Diffusion coefficient of an exclusion process whose hops depend on four neighbours

Each site of an infinite chain is empty (0) or holds a particle (1). Strings of adjacent sites change at these rates:
001000 ⇌ 000100: 1 both ways
001001 ⇌ 000101: 1 both ways
001010 ⇌ 000110: 1 both ways
001011 ⇌ 000111: 5 both ways
011000 ⇌ 010100: 1 both ways
011001 ⇌ 010101: 1 both ways
011010 ⇌ 010110: 1 both ways
011011 ⇌ 010111: 1 both ways
101000 ⇌ 100100: 1 both ways
101001 ⇌ 100101: 1 both ways
101010 ⇌ 100110: 1 both ways
101011 ⇌ 100111: 5 both ways
111000 ⇌ 110100: 5 both ways
111001 ⇌ 110101: 5 both ways
111010 ⇌ 110110: 1 both ways
111011 ⇌ 110111: 2 both ways
In equilibrium the sites are independent, and 0, 1 have probabilities 2/3, 1/3. Particles are conserved, so there is no gap: if nothing else is conserved, hydrodynamics predicts that a wave of small wave number k relaxes at the rate Dk². Bound the Green–Kubo coefficient D.

Bounds are rounded outwards (lower ones down, upper ones up). Percentages come from the printed bounds, and the one after “at least” is rounded down.

The density is 1/3, and the particle number's variance per site is χ = 2/9. By the Varadhan–Spohn formula, Dχ is the infimum of ΣPc(d + δG)². The sum is over the forward moves, of probability P, rate c and particle displacement d, and δG is the change in any weighted count G of local patterns. G = 0 gives Dχ ≤ (32/729) + (16/729) + (16/729) + (8/729)(5) + (16/729) + (8/729) + (8/729) + (4/729) + (16/729) + (8/729) + (8/729) + (4/729)(5) + (8/729)(5) + (4/729)(5) + (4/729) + (2/729)(2) = 260/729, so D ≤ 130/81.

Upper bounds. Let N count a pattern, with * for any site. Scaling one count optimally removes b²/A, where b = ΣPc·d·δG and A = ΣPc·δG². For G = N(1*11) − N(11*1), the flux Pc splits by (d, δG) as (1, −1): 1088/6561, (1, 0): 4/27, (1, 1): 80/2187, (1, 2): 40/6561. The distinct gains from a pattern of up to 5 sites that contains no 0, alone or less its mirror image:
G | b | A | D ≤
N(1*11) | −128/2187 | 272/2187 | 1.481
N(1**11) | −88/6561 | 0.1370 | 1.600
N(1*111) | −8/243 | 400/6561 | 1.525
N(1*11) − N(11*1) | −256/2187 | 496/2187 | 1.334
N(1**11) − N(11**1) | −176/6561 | 0.1596 | 1.585
N(1*111) − N(111*1) | −16/243 | 0.1127 | 1.432
Together, N(1*11) − N(11*1) and N(1*111) − N(111*1) have A = [[13392,5568], [5568,6656]]/59049 and b = (−256/2187, −16/243). The weights −A⁻¹b = (0.419, 0.234) remove b·A⁻¹b, and give D ≤ 1.316.

Lower bounds. Take other reversible rates a, of either sign, on the same moves, such that forward minus backward rates in a window equal h(window less its last site) − h(window less its first). Then ΣPa·δG = 0 for every G, and Cauchy–Schwarz gives Dχ ≥ (ΣPad)²/Σ(Pa²/c).
With each rule padded to 6 sites, take a = 10 for 001000→000100, 12 for 001001→000101, 9 for 001010→000110, 15 for 001011→000111, 9 for 011000→010100, 11 for 011001→010101, 12 for 011010→010110, 18 for 011011→010111, 12 for 101000→100100, 14 for 101001→100101, 11 for 101010→100110, 17 for 101011→100111, 15 for 111000→110100, 17 for 111001→110101, 18 for 111010→110110, 24 for 111011→110111. Then h = 10[**1**] + 2[**1*1] − [**11*] + 4[**111] − 2[*1**1] + 3[*1*1*] − 4[*1*11] − [*11**] + 4[*111*] − 2[1**1*] + 2[1*1**] − 4[11*1*] + 4[111**], where brackets test a pattern. So Dχ ≥ (8/3)²/(32344/1215), and D ≥ 1.202.

Optimizing over all patterns, or all such rates, within a window:
sites | independent choices of a | D ≥ | D ≤ | seconds
2 | – | – | 1.605 | <0.01
3 | – | – | 1.605 | <0.01
4 | – | – | 1.334 | <0.01
5 | – | – | 1.313 | 0.01
6 | 4 | 1.202 | 1.312 | 0.04
7 | – | – | 1.3086 | 0.2
8 | 10 | 1.261 | 1.3076 | 0.8
10 | 32 | 1.3006 | – | 1

So 1.3006 ≤ D ≤ 1.3076, a width of 0.54% of the upper bound. The uncorrelated estimate G = 0 is too high by at least 22%. With the same rates at other densities (a on 8 sites, G on 7):
density | bound from G = 0 | D ≥ | D ≤
1/19 | 1.022 | 1.010 | 1.011
1/7 | 1.141 | 1.065 | 1.071
3/5 | 2.282 | 1.657 | 1.809
9/11 | 2.422 | 2.058 | 2.189